Two-electron density-matrix bounds for BeAlH₂, (5e, 8o)

The model geometry is planar C2v, with these bond lengths in Å: Be–Al 2.40; each Al–H 1.60. Angle: H1–Al–H2 116°. H is the Coulomb Hamiltonian of 5 electrons in the 8 natural orbitals of a ²A₁ CASSCF/cc-pVDZ solution, with 7 inner orbitals (5 a₁, 1 b₁, 1 b₂) kept full. This finite model is defined by its integrals in double precision, and its lower bounds say nothing about the continuum.

Orbitals (C2v labels; main atomic weights; outer means beyond the valence shells):
1 (a₁): σ(Al–H); H 1s 53%, Al 3s 26%
2 (b₂): σ(Al–H); H 1s 61%, Al 3p 38%
3 (a₁): on Be; Be 2s 50%, Be 2p 37%
4 (a₁): σ*(Al–H); H 1s 43%, Al 3s 33%
5 (b₂): σ*(Al–H); Al 3p 56%, H 1s 36%
6 (b₁): partly outer Al p
7 (b₂): outer
8 (b₁): outer H p

The determinant Φ with occupations |22100000⟩ and unpaired spins up lies at −257.6344 hartree. E is H's lowest doublet eigenvalue, in millihartree (mEh) from there, and −E will be called the correlation energy. How closely does each positivity condition bound E, and what does it forbid?

Energy bounds are rounded outwards (lower ones down, upper ones up). The gaps and percentages that follow come from the printed numbers, and are rounded down where marked ≥.

⟨H⟩ is linear in the one- and two-electron density matrices (the moments), so its minimum under conditions that every state obeys is a lower bound, here certified in interval arithmetic. The minimizing moments are called the optimum. With annihilators a, occupations n = a†a and their total N, ⟨B†B⟩ ≥ 0 for any linear combination B of monomials aa (D), a†a† (Q) or a†a (G). For aaa (T1) or a†aa (T2), the three-electron terms cancel in ⟨B†B + BB†⟩ ≥ 0. With S_z = S = 1/2, the sum rules are ⟨X(N↑ − 3)⟩ = ⟨X(N↓ − 2)⟩ = ⟨XS₊⟩ = 0 for X = 1 or a†a. They fix 3 ↑↑, 6 ↑↓ and 1 ↓↓ electron pairs, and 10, 30 and 15 hole pairs. The 840 distinct moments fill blocks of these sizes.
operators | A₁ | A₂ | B₁ | B₂
D, Q, ΔS_z = 0 | 22 | 12 | 12 | 18
D, Q, ΔS_z = ±1 | 7 | 6 | 6 | 9
G, ΔS_z = 0 | 44 | 24 | 24 | 36
G, ΔS_z = ±1 | 22 | 12 | 12 | 18
T1, ΔS_z = ±1/2 | 60 | 54 | 50 | 60
T1, ΔS_z = ±3/2 | 13 | 18 | 12 | 13
T2, ΔS_z = ±1/2 | 204 | 162 | 166 | 204
T2, ΔS_z = ±3/2 | 60 | 54 | 50 | 60

H couples Φ by V = 121 mEh to a function with occupations |11111000⟩ that lies Δ = 1678 above it, so those two alone reach about Δ/2 − √(V² + Δ²/4) = −8.7. Full CI (258 ²A₁ functions) gives a state Ψ with the leading weights |22100000⟩ 0.974, |11111000⟩ 0.0091, |20120000⟩ 0.0049, |02120000⟩ 0.0031, |20102000⟩ 0.0025, |02100200⟩ 0.0023 and occupations 1.976, 1.972, 1.000, 0.026, 0.017, 0.005, 0.003, 0.000. Ψ proves E ≤ −34.6803 and is numerically exact, so a lower bound's gap to that is its own slack. Among cheaper upper bounds, CISD (56 functions) gives −34.13, CISDT (155 functions) gives −34.29 and CISDTQ (239 functions) gives −34.6802, with excitations counted by orbital occupations.

In the ladder, Pauli caps each spin orbital at one electron. An eigenvalue is the least value of a condition's mean square over B with coefficients of norm 1, and the last column has those below −10⁻⁵ of the next two conditions, at each optimum.
conditions | E ≥ | gap | gap over −E | seconds | eigenvalues
D | −1210 | 1175.3197 | 3389% | 0.6 | Q −1.5, G −3.8
D+Pauli | −774 | 739.3197 | 2132% | 0.6 | Q −1.0, G −2.0
DQ | −57.9 | 23.2197 | 67% | 0.7 | G −0.062, T1 −0.036
DG | −37.50 | 2.8197 | 8.1% | 0.9 | Q −0.0079, T1 −0.0080
DQG | −36.81 | 2.1297 | 6.1% | 1.1 | T1 −0.0031, T2 −0.0051
DQG+T1 | −35.771 | 1.0907 | 3.1% | 1.9 | T2 −0.0015
DQG+T2 | −34.7027 | 0.0224 | 0.065% | 12 | T1 −0.00001
DQG+T1+T2 | −34.7012 | 0.0209 | 0.060% | 10 | –

D alone lets orbital 2 [σ(Al–H)] hold 2.42 electrons, and Pauli closes 37% of the D gap.

The D+Pauli optimum violates Q, for example on orbitals 1, 2 [σ(Al–H)]. Take B₁ = a†₂↑a†₂↓ and B₂ = a†₁↑a†₁↓.
rounded mean of | Ψ | D+Pauli
B₁†B₁ = (1−n₂↑)(1−n₂↓) = 1 − n₂↑ − n₂↓ + n₂↑n₂↓ | 0.009 | 0.472
B₂†B₂ = (1−n₁↑)(1−n₁↓) = 1 − n₁↑ − n₁↓ + n₁↑n₁↓ | 0.007 | 0.425
B₁†B₂ = a₂↓a₂↑a†₁↑a†₁↓ = a†₁↑a†₁↓a₂↓a₂↑ | 0.007 | −1.347
In the last column the cross term's size exceeds the Cauchy–Schwarz limit √(0.472×0.425) = 0.448. For B = B₁ + B₂, ⟨B†B⟩ = 0.472 + 0.425 − 2×1.347 = −1.797, against 0.030 in Ψ. In all, Q closes 97% of the D+Pauli gap. Imposing this 2×2 block alone gives E ≥ −556, or 30% of the gain from Q. All of Q on these 2 orbitals gives E ≥ −290, or 68% of that gain.

The DQ optimum violates G, for example on orbitals 3 [on Be] and 6 [partly outer Al p]. For B = a†₃↑a₆↓, B†B = (1−n₃↑)n₆↓ = n₆↓ − n₃↑n₆↓ has the rounded mean 0.000 in Ψ, but −0.018 in that optimum. In all, G closes 91% of the DQ gap. Imposing this inequality alone gives E ≥ −57.4, or 2.4% of the gain from G. All of G on these 2 orbitals gives E ≥ −55.3, or 12% of that gain.

The DG optimum violates Q, for example on orbitals 1, 2 [σ(Al–H)], 4 [σ*(Al–H)] and 6 [partly outer Al p]. Take B₁ = a†₆↑a†₆↓, B₂ = a†₄↑a†₄↓, B₃ = a†₂↑a†₂↓ and B₄ = a†₁↑a†₁↓.
rounded mean of | Ψ | DG
B₁†B₁ = (1−n₆↑)(1−n₆↓) = 1 − n₆↑ − n₆↓ + n₆↑n₆↓ | 0.9973 | 0.9950
B₂†B₂ = (1−n₄↑)(1−n₄↓) = 1 − n₄↑ − n₄↓ + n₄↑n₄↓ | 0.9818 | 0.9826
B₃†B₃ = (1−n₂↑)(1−n₂↓) = 1 − n₂↑ − n₂↓ + n₂↑n₂↓ | 0.0090 | 0.0089
B₄†B₄ = (1−n₁↑)(1−n₁↓) = 1 − n₁↑ − n₁↓ + n₁↑n₁↓ | 0.0071 | 0.0083
B₁†B₂ = a₆↓a₆↑a†₄↑a†₄↓ = a†₄↑a†₄↓a₆↓a₆↑ | 0.0033 | 0.0054
B₁†B₃ = a₆↓a₆↑a†₂↑a†₂↓ = a†₂↑a†₂↓a₆↓a₆↑ | −0.0094 | −0.0198
B₁†B₄ = a₆↓a₆↑a†₁↑a†₁↓ = a†₁↑a†₁↓a₆↓a₆↑ | −0.0475 | −0.0658
B₂†B₃ = a₄↓a₄↑a†₂↑a†₂↓ = a†₂↑a†₂↓a₄↓a₄↑ | −0.0695 | −0.0719
B₂†B₄ = a₄↓a₄↑a†₁↑a†₁↓ = a†₁↑a†₁↓a₄↓a₄↑ | −0.0551 | −0.0602
B₃†B₄ = a₂↓a₂↑a†₁↑a†₁↓ = a†₁↑a†₁↓a₂↓a₂↑ | 0.0066 | 0.0025
For B = B₁ + B₂ + 6B₃ + 10B₄, the last column gives ⟨B†B⟩ = 0.9950 + 0.9826 + 36×0.0089 + 100×0.0083 + 2×0.0054 − 12×0.0198 − 20×0.0658 − 12×0.0719 − 20×0.0602 + 120×0.0025 = −0.1816, against 0.8129 in Ψ. In all, Q closes 24% of the DG gap. Imposing this 4×4 block alone gains next to nothing. All of Q on these 4 orbitals gains next to nothing.

The DQG optimum violates T1, for example on orbitals 1, 2 [σ(Al–H)], 3 [on Be] and 4, 5 [σ*(Al–H)]. Take B₁ = a₄↑a₃↑a₁↑ and B₂ = a₅↑a₃↑a₂↑ (braces are anticommutators).
rounded mean of | Ψ | DQG
{B₁†, B₁} = n₁↑n₃↑n₄↑ + (1−n₁↑)(1−n₃↑)(1−n₄↑) = 1 − n₁↑ − n₃↑ − n₄↑ + n₁↑n₃↑ + n₁↑n₄↑ + n₃↑n₄↑ | 0.0074 | 0.0060
{B₂†, B₂} = n₂↑n₃↑n₅↑ + (1−n₂↑)(1−n₃↑)(1−n₅↑) | 0.0035 | 0.0020
{B₁†, B₂} = [n₃↑ + (1−n₃↑)]a†₁↑a†₄↑a₅↑a₂↑ = a†₁↑a†₄↑a₅↑a₂↑ | −0.0051 | −0.0042
For B = B₁ + 2B₂, the last column gives ⟨B†B + BB†⟩ = 0.0060 + 4×0.0020 − 4×0.0042 = −0.0028, against 0.0010 in Ψ. In all, T1 closes 49% of the DQG gap. Imposing this 2×2 block alone gives E ≥ −36.76, or 4.8% of the gain from T1. All of T1 on these 5 orbitals gives E ≥ −36.72, or 8.7% of that gain.

The DQG optimum violates T2, for example on orbitals 1, 2 [σ(Al–H)] and 4, 5 [σ*(Al–H)]. Take B₁ = a†₂↑a₅↑a₁↓ and B₂ = a†₁↑a₄↑a₁↓.
rounded mean of | Ψ | DQG
{B₁†, B₁} = n₁↓(1−n₂↑)n₅↑ + (1−n₁↓)n₂↑(1−n₅↑) = n₂↑ − n₁↓n₂↑ + n₁↓n₅↑ − n₂↑n₅↑ | 0.0086 | 0.0070
{B₂†, B₂} = (1−n₁↑)n₁↓n₄↑ + n₁↑(1−n₁↓)(1−n₄↑) | 0.0051 | 0.0015
{B₁†, B₂} = −[n₁↓ + (1−n₁↓)]a†₁↑a†₅↑a₄↑a₂↑ = −a†₁↑a†₅↑a₄↑a₂↑ | 0.0050 | 0.0043
In the last column the cross term's size exceeds the Cauchy–Schwarz limit √(0.0070×0.0015) = 0.0032. For B = B₁ − 2B₂, ⟨B†B + BB†⟩ = 0.0070 + 4×0.0015 − 4×0.0043 = −0.0042, against 0.0090 in Ψ. In all, T2 closes 99% of the DQG gap. Imposing this 2×2 block alone gains next to nothing. All of T2 on these 4 orbitals gives E ≥ −36.320, or 23% of the gain from T2.

The DQG+T1 optimum violates T2, for example on orbitals 2 [σ(Al–H)], 6 [partly outer Al p] and 7 [outer]. Take B₁ = a†₇↓a₆↓a₂↑ and B₂ = a†₆↑a₇↑a₂↑.
rounded mean of | Ψ | DQG+T1
{B₁†, B₁} = n₂↑n₆↓(1−n₇↓) + (1−n₂↑)(1−n₆↓)n₇↓ = n₇↓ + n₂↑n₆↓ − n₂↑n₇↓ − n₆↓n₇↓ | 0.00322 | 0.00274
{B₂†, B₂} = n₂↑(1−n₆↑)n₇↑ + (1−n₂↑)n₆↑(1−n₇↑) | 0.00071 | 0.00052
{B₁†, B₂} = [n₂↑ + (1−n₂↑)]a†₆↑a†₆↓a₇↓a₇↑ = a†₆↑a†₆↓a₇↓a₇↑ | 0.00130 | 0.00160
In the last column the cross term's size exceeds the Cauchy–Schwarz limit √(0.00274×0.00052) = 0.00119. For B = B₁ − 2B₂, ⟨B†B + BB†⟩ = 0.00274 + 4×0.00052 − 4×0.00160 = −0.00158, against 0.00086 in Ψ. In all, T2 closes 98% of the DQG+T1 gap. Imposing this 2×2 block alone gives E ≥ −35.758, or 1.2% of the gain from T2. All of T2 on these 3 orbitals gives E ≥ −35.674, or 9.1% of that gain.

The optima's moments, here and above, are uncertified. In this selection, n with no arrow counts both spins, and S is an orbital's spin.
rounded mean of | Ψ | DQG+T1+T2 | DQG+T1 | DQG | DQ
n₁ | 1.976 | 1.976 | 1.975 | 1.974 | 1.964
n₂ | 1.972 | 1.972 | 1.970 | 1.969 | 1.947
n₃ | 1.000 | 1.000 | 1.000 | 1.000 | 0.989
n₄ | 0.026 | 0.026 | 0.027 | 0.027 | 0.032
n₅ | 0.017 | 0.017 | 0.017 | 0.017 | 0.017
n₆ | 0.005 | 0.005 | 0.006 | 0.008 | 0.035
n₇ | 0.003 | 0.003 | 0.004 | 0.004 | 0.013
n₈ | 0.000 | 0.000 | 0.001 | 0.001 | 0.002
a†₄↑a†₄↓a₂↓a₂↑ | −0.069 | −0.070 | −0.067 | −0.070 | −0.103
a†₄↑a†₄↓a₁↓a₁↑ | −0.055 | −0.055 | −0.058 | −0.061 | −0.077
a†₅↑a†₅↓a₂↓a₂↑ | −0.050 | −0.050 | −0.053 | −0.052 | −0.065
S₄·S₅ | −0.007 | −0.007 | −0.006 | −0.006 | −0.009

So −34.7012 ≤ E ≤ −34.6803. CISD provably holds at least 34.13/36.81 ≥ 92.7% of the correlation energy by DQG, and 34.13/34.7012 ≥ 98.3% by DQG+T1+T2.